Weighted cluster bounds for the t–J model on the frustrated diamond chain at n = 1/3

Spin-½ electrons move on an infinite one-dimensional lattice with sites A, B and C in each cell, and the operators c are projected so that no site is doubly occupied. Each cell's bonds, with the far end's cell offset in brackets, are of two types:
  α (sides): A–B, A–C, B–A(1), C–A(1), with t = 1, J = 0.5
  β (short diagonals): B–C, with t = −0.5, J = 0.12
Coordination numbers are 4 for A, and 3 for B and C.

  H = Σ_bonds [−t T_ij + J(S_i·S_j − (1/4) n_i n_j)],

with T_ij = Σ_σ (c†_iσ c_jσ + h.c.), n_i = n_i↑ + n_i↓ and S_i the spin at i. There are n = 1/3 electrons per site, or 1 per cell, and e is the ground-state energy per site. How well do clusters of 2 to 10 sites bound e from below?

Bounds are rounded outwards (lower ones down, upper ones up), and levels are rounded down unless marked “about”. Unless stated otherwise, gaps and percentages come from the printed numbers.

Single bonds. Sharing each site's terms equally among its bonds writes H − μ Σ n_i, with μ = −3.4, as a sum of two-site operators h.
  α, 4 per cell (1 = A, 2 = B): h = −T_12 + 0.5 S_1·S_2 − 0.125 n_1 n_2 + 0.85 n_1 + (17/15) n_2. With N = 0 to 2 electrons the lowest levels are 0, −0.0184 and 89/60.
  β, 1 per cell (1 = B, 2 = C): h = 0.5 T_12 + 0.12 S_1·S_2 − 0.03 n_1 n_2 + (17/15)(n_1 + n_2). The levels are 0, 19/30 and 161/75.
A cell has ⟨Σ n_i⟩ = 1, so e ≥ [4 × (−0.0184) + 0 − 3.4]/3 ≥ −1.1579.

Upper bounds come from trial states. Uncorrelated sites, filled at random, have energy −53/2700. A Fermi sea with one fixed spin direction on each site (a net spin of 0.17 per site) gives e ≤ −0.5428. Matrix-product states of bond dimension 16, 40 and 100 give e ≤ −0.6444, −0.6462 and −0.6464. A gap is the distance from a lower bound to −0.6464, relative to the energy −53/2700 + 0.6464 ≈ 0.6268 gained over the uncorrelated sites.

Anderson's clusters. Averaging a ground state over the lattice's symmetries keeps its energy and gives equivalent terms equal means. The equivalent sites are B ~ C. So if a cluster operator h has the same total coefficient, for each type of term, as one cell of H − μ Σ n_i, then 3e − μ = ⟨h⟩, which is at least the lowest level λ of h over all sectors of particle number and Sᶻ. Each bound has its own best μ, and a cluster's means refer to a mixture of the lowest states of h with the right density. The table gives the lower bound on e when each total is shared equally, and when the shares are optimized. Sites are named by position, so B1 is site B of cell 1.
row | sites | shape | bonds | largest sector | equal weights | optimized | gap | seconds
(a) | A0 B0 C0 | triangle | 2α 1β | 6 | −0.8632 | −0.8632 | 35% | <0.1
(b) | A0 B0 C0 A1 | two triangles | 4α 1β | 12 | −0.7360 | −0.7360 | 14% | <0.1
(c) | A0 B0 C0 A1 B1 | two triangles, one dangling site | 5α 1β | 30 | −0.7455 | −0.7282 | 13% | <0.1
(d) | A0 B0 C0 A1 B1 C1 | three triangles | 6α 2β | 90 | −0.7628 | −0.7190 | 12% | <0.1
(e) | A0 B0 C0 A1 B1 C1 A2 | four triangles | 8α 2β | 210 | −0.6928 | −0.6812 | 5.6% | 0.1
(f) | A0 B0 C0 A1 B1 C1 A2 B2 | four triangles, one dangling site | 9α 2β | 560 | −0.6953 | −0.6761 | 4.7% | 0.4
(g) | A0 B0 C0 A1 B1 C1 A2 B2 C2 | five triangles | 10α 3β | 1680 | −0.7028 | −0.6684 | 3.5% | 1
(h) | A0 B0 C0 A1 B1 C1 A2 B2 C2 A3 | six triangles | 12α 3β | 4200 | −0.6816 | −0.6636 | 2.7% | 2
With equal weights (c), (d), (f) and (g) each lose to some smaller cluster. Optimized, (e) with 7 sites beats every equal-weight row.

Number the sites as listed, from 1. Row (c) has bonds α 12 13 24 34 45, β 23. Its optimized weights, at μ = −1.57, round to
  h = −1.29(T_12 + T_13)/2 − 2.46(T_24 + T_34)/2 − 0.25 T_45 + 0.5 T_23 + 0.61(S_1·S_2 + S_1·S_3)/2 + 1.38(S_2·S_4 + S_3·S_4)/2 + 0.01 S_4·S_5 + 0.12 S_2·S_3 + 0.06(n_1 n_2 + n_1 n_3)/2 − 0.98(n_2 n_4 + n_3 n_4)/2 + 0.42 n_4 n_5 − 0.03 n_2 n_3 + 0.51 n_1 + 1.06 n_4 + 3.09(n_2 + n_3)/2 + 0.05 n_5.
With 0, 1, 2, … electrons the lowest levels are about 0.00, −0.613, −0.615, −0.21, 1.15, 3.21. The proved minimum gives e ≥ [−0.6151 − 1.57]/3 ≥ −0.7284. A separate certificate, not shown, has less rounded coefficients, and its own minimum over all particle numbers gives −0.7282.

Row (d) has bonds α 12 13 24 34 45 46, β 23 56. Its optimized weights, at μ = −0.55, round to
  h = −0.78(T_12 + T_13)/2 − 1.71(T_24 + T_34)/2 − 1.51(T_45 + T_46)/2 + 0.36 T_23 + 0.14 T_56 + 0.83(S_1·S_2 + S_1·S_3)/2 + 0.5(S_2·S_4 + S_3·S_4)/2 + 0.67(S_4·S_5 + S_4·S_6)/2 − 0.05 S_2·S_3 + 0.17 S_5·S_6 − 0.39(n_1 n_2 + n_1 n_3)/2 + 0.06(n_2 n_4 + n_3 n_4)/2 − 0.17(n_4 n_5 + n_4 n_6)/2 + 0.15 n_2 n_3 − 0.18 n_5 n_6 + 0.09 n_1 + 0.46 n_4 + 0.82(n_2 + n_3)/2 + 0.28(n_5 + n_6)/2.
The levels are about 0.00, −1.18, −1.607, −1.605, −1.606, −1.37, 0.31. The proved minimum gives e ≥ [−1.6070 − 0.55]/3 = −0.7190.

Row (f) has bonds α 12 13 24 34 45 46 57 67 78, β 23 56. In its certificate, at μ = −1.01, h is the sum over rows of the coefficient times the average of the operators.
operators | equal share | mean at equal shares (uncertified) | optimized coefficient, rounded
T_ij on α bonds, total −4:
  T_12, T_13 | 2/9 | 0.60 | −0.58
  T_24, T_34 | 2/9 | 0.53 | −1.19
  T_45, T_46 | 2/9 | 0.49 | −1.29
  T_57, T_67 | 2/9 | 0.54 | −0.83
  T_78 | 1/9 | 0.58 | −0.11
T_ij on β bonds, total 0.5:
  T_23 | 1/2 | 0.42 | 0.15
  T_56 | 1/2 | 0.37 | 0.35
S_i·S_j on α bonds, total 2:
  S_1·S_2, S_1·S_3 | 2/9 | −0.04 | 0.37
  S_2·S_4, S_3·S_4 | 2/9 | −0.06 | 0.39
  S_4·S_5, S_4·S_6 | 2/9 | −0.04 | 0.36
  S_5·S_7, S_6·S_7 | 2/9 | −0.03 | 0.37
  S_7·S_8 | 1/9 | −0.01 | 0.51
n_i n_j on α bonds, total −0.5:
  n_1 n_2, n_1 n_3 | 2/9 | 0.05 | −0.32
  n_2 n_4, n_3 n_4 | 2/9 | 0.09 | 0.09
  n_4 n_5, n_4 n_6 | 2/9 | 0.07 | 0.02
  n_5 n_7, n_6 n_7 | 2/9 | 0.06 | −0.49
  n_7 n_8 | 1/9 | 0.01 | 0.2
S_i·S_j on β bonds, total 0.12:
  S_2·S_3 | 1/2 | −0.07 | 0.13
  S_5·S_6 | 1/2 | −0.05 | −0.01
n_i n_j on β bonds, total −0.03:
  n_2 n_3 | 1/2 | 0.09 | −0.11
  n_5 n_6 | 1/2 | 0.06 | 0.08
n_i on A, total 1.01:
  n_1 | 1/3 | 0.44 | 0.22
  n_4 | 1/3 | 0.50 | 0.46
  n_7 | 1/3 | 0.51 | 0.33
n_i on B and C, total 2.02:
  n_2, n_3 | 2/5 | 0.31 | 1
  n_5, n_6 | 2/5 | 0.25 | 0.95
  n_8 | 1/5 | 0.19 | 0.07
The levels are about 0.00, −0.76, −1.020, −1.018, −0.990, −0.87, −0.48, 0.05, 1.66. The proved minimum gives e ≥ [−1.0201 − 1.01]/3 = −0.6767. A separate certificate with less rounded coefficients gives −0.6761. Equal weights let ⟨n_2⟩ exceed ⟨n_8⟩ by 0.12, and the optimum brings both to about 0.26.

Reweighting (f) gains 0.0192, or 39% of its gap at equal weights. By the unrounded bounds of separate runs, reweighting only n_i n_j gives 51% of that gain, only T_ij gives 36%, only S_i·S_j gives 34% and only n_i gives 21%. Reweighting all but n_i n_j gives 99%, all but T_ij gives 77%, all but S_i·S_j gives 97% and all but n_i gives 92%.

The gap 0.0297 of (f) splits among the terms of H by the difference of their uncertified means:
term | coefficient per site | mean in the bound | in the best trial state | part of the gap
T_ij on α bonds | −4/3 | 0.5265 | 0.5034 | 0.0308
T_ij on β bonds | 1/6 | 0.3927 | 0.3786 | −0.0024
S_i·S_j on α bonds | 2/3 | −0.0388 | −0.0363 | 0.0017
Three smaller terms, not listed, make up −0.0004.

Result: −0.6636 ≤ e ≤ −0.6464, a gap of 2.7%. The lower bound comes from row (h), by a separate certificate that is not shown. The best mean-field energy found, −0.5428, is too high by 0.1036 to 0.1208.